A four-state model of the electron repulsion of HCSi, bounded by hand

HCSi is linear, in the order H–C–Si along z. It has C–H = 1.09 Å and C–Si = 1.70 Å. Take the Coulomb Hamiltonian Ĥ of 7 electrons (14 more are frozen) in 8 orbitals: 6σ² 7σ² 2π³ of Hartree–Fock (ROHF) in cc-pVDZ, and the 4 virtual combinations closest to the STO-3G space. A is the electron repulsion, Σ1/r_ij over pairs of the 7 active electrons (in Eh).

Keep only the ROHF determinant Φ and the normalized parts 2π² → 3π² of ĤΦ, 2π → 3π of AΦ and 7σ 2π → 3π 8σ of ĤΦ. In that order, rounding defines a finite model. With rows separated by semicolons, the energy above Φ's, in 0.01 Eh, is
H = [0, 14, 0, 9; 14, 75, −10, 9; 0, −10, 43, −5; 9, 9, −5, 99],
and A = 6.9509 + 0.01B, with
B = [0, 14, 35, 9; 14, 21, 29, 9; 35, 29, 16, 11; 9, 9, 11, 54].
Enclose ⟨B⟩ in the lowest eigenvector ψ of H, whose eigenvalue is E₀. Bounds are rounded outwards.

The bounds on s² and 2sΔ, and the second proof's energy U, are rounded up before they are used. Widths and the percentage come from the printed numbers.

Without its first row and column, H has Gershgorin discs that start at 75 − 10 − 9 = 56, 43 − 10 − 5 = 28 and 99 − 9 − 5 = 85. By interlacing, its second eigenvalue is at least β = 28. The discs of B give −59 ≤ B ≤ 91. A trial vector with mean energy U and variance σ² is within an angle of ψ whose sine s obeys s² ≤ σ²/(σ² + (β − U)²). If B has mean b and variance Δ² in it, splitting ψ along and across it gives b − 2sΔ − s²(b + 59) ≤ ⟨B⟩ ≤ b + 2sΔ + s²(91 − b).

Φ itself has U = b = 0, σ² = 14² + 9² = 277 and Δ² = 14² + 35² + 9² = 1502. So s² ≤ 277/(277 + 28²) ≈ 0.262, 2sΔ ≤ 39.7, and ⟨B⟩ lies in [−56, 64].

First-order perturbation theory gives (1, −14/75, 0/43, −9/99), and 20 times that rounds to v = (20, −4, 0, −2). Then v·v = 420, Hv = (−74, −38, 50, −54) and Bv = (−74, 178, 562, 36), so U = −1220/420 ≈ −2.9048, σ² = 12336/420 − U² ≈ 20.934, b = −2264/420 ≈ −5.390 and Δ² = 354300/420 − b² ≈ 814.5. So s² ≤ 20.934/(20.934 + 30.905²) ≈ 0.0215, 2sΔ ≤ 8.37, and ⟨B⟩ lies in [−15, 6].

Correcting each entry but the first by its residual over H_ii − U gives (20, −4 + 49.6/77.9, −50/45.9, −2 + 59.8/101.9), and 5 times that rounds to v = (100, −17, −5, −7). Then v·v = 10363, Hv = (−301, 112, −10, 79) and Bv = (−476, 835, 2850, 314), so U = −32507/10363 ≈ −3.136833, σ² = 109486/10363 − U² ≈ 0.72537, b = −78243/10363 ≈ −7.550 and Δ² = 9144897/10363 − b² ≈ 825.5. So s² ≤ 0.72537/(0.72537 + 31.137²) ≈ 0.000748, 2sΔ ≤ 1.58, and ⟨B⟩ lies in [−9.2, −5.8].

A second proof needs no gap. If H + λB − L is positive, its mean in ψ gives λ⟨B⟩ ≥ L − E₀ ≥ L − U, with U = −3.1368 from the last v. Each L is just under the lowest eigenvalue of H + λB, found numerically, at the best of 12 round λ of each sign. For λ = 0.02 and L = −3.3007 that matrix is [3.3007, 14.28, 0.7, 9.18; 14.28, 78.7207, −9.42, 9.18; 0.7, −9.42, 46.6207, −4.78; 9.18, 9.18, −4.78, 103.3807]. Eliminating from the last row up, exactly but shown rounded, leaves [2.48553, 13.46483, 1.12445; 13.46483, 77.90553, −8.99555; 1.12445, −8.99555, 46.39969], then [2.45828, 13.68283; 13.68283, 76.16156], and finally 2.45828 − 13.68283²/76.16156 ≈ 9×10⁻⁵. All pivots are positive, so ⟨B⟩ ≥ (−3.3007 + 3.1368)/0.02 = −8.195.

For λ = −0.02 and L = −3.0025 that matrix is [3.0025, 13.72, −0.7, 8.82; 13.72, 77.5825, −10.58, 8.82; −0.7, −10.58, 45.6825, −5.22; 8.82, 8.82, −5.22, 100.9225]. Eliminating from the last row up, exactly but shown rounded, leaves [2.23169, 12.94919, −0.2438; 12.94919, 76.81169, −10.1238; −0.2438, −10.1238, 45.41251], then [2.23038, 12.89484; 12.89484, 74.55479], and finally 2.23038 − 12.89484²/74.55479 ≈ 0.0001. All pivots are positive, so ⟨B⟩ ≤ (−3.0025 + 3.1368)/(−0.02) = −6.715.

The second proof's interval is 2.3 times narrower than the first proof's best. Together they put ⟨B⟩ in [−8.195, −6.715], and this model's ⟨A⟩ in [6.86895, 6.88375] Eh. Diagonalization (uncertified) gives E₀ = −3.1441, a second eigenvalue of 40.4 against β = 28, and ⟨B⟩ = −7.463, of whose size the width is 20%. With all ²B₂ states of these orbitals, ⟨A⟩ would be 6.839; the bounds cover neither the truncation nor the rounding.